Onsager's bound for 100 ions in an anisotropic harmonic trap

100 classical point ions move in three dimensions, each of charge q = 1. A pair at distance r has the energy qq′/r, and the trap gives each particle (x² + 9y² + 16z²)/2. Enclose the lowest energy E₀.

Bounds are rounded outwards (lower ones down, upper ones up), and the balanced spring constants down. Gaps come from the printed bounds.

Onsager's idea is to smear each charge over a ball of radius a. By Newton's theorem that can only lower the repulsions, and it adds the self-energy 3q²/(5a). The result is a charged fluid, whose energy is convex in its density, so it can't lie below the fluid's equilibrium.

The fluid. A uniform ellipsoid with charge Q = 100 cancels the trap if its semi-axes have the product 3Q/26 = 150/13 and its depolarizing factors are 1/26, 9/26 and 8/13. The semi-axes X, Y, Z = 7.80488, 1.60755, 0.91964 balance spring constants of 0.99999, 8.99999, 15.99996, just below the true ones, which keeps the bound valid. Its energy is 0.9Q² R_F(X², Y², Z²) = 9000 × 0.325686 ≈ 2931.17, with Carlson's elliptic integral.

Smearing also raises a particle's trap energy by (13/5)qa². The two costs are least at a³ = (3/26)q, when the ball has the fluid's density, and then total 0.9q²/a. So a = 0.4868, and with the unrounded a each particle costs 1.84867. Subtracting 184.87 gives E₀ ≥ 2746.30.

The best of 300 numerical descents gives 2746.30 ≤ E₀ ≤ 2749.99. Smearing adds 4.740 to each of its second moments Σqx², which the table compares with the fluid's.
axis | fluid's edge | farthest particle | fluid's moment | crystal's | smeared crystal's
x | 7.80 | 7.19 | 1218 | 1212 | 1217
y | 1.61 | 1.26 | 51.68 | 47.24 | 51.98
z | 0.92 | 0.61 | 16.91 | 12.27 | 17.01

Overlapping balls account for 14.2% of the gap (uncertified, from unrounded values): 313 pairs within 0.97, the closest at 0.73. The rest is the smeared crystal's energy above the fluid's. Relative to the correlation energy, 181.2, by which the crystal undercuts the 2931.17 of the fluid, the gap is 2.0%. Other shapes, each at its best size, do no better:
smearing | lower bound | gap
hollow spheres | 2737.0 | 7.2%
Gaussian clouds | 2740.03 | 5.5%

By the virial theorem the trap holds a third of E₀, so in any ground state its energy is between 915.43 and 916.67.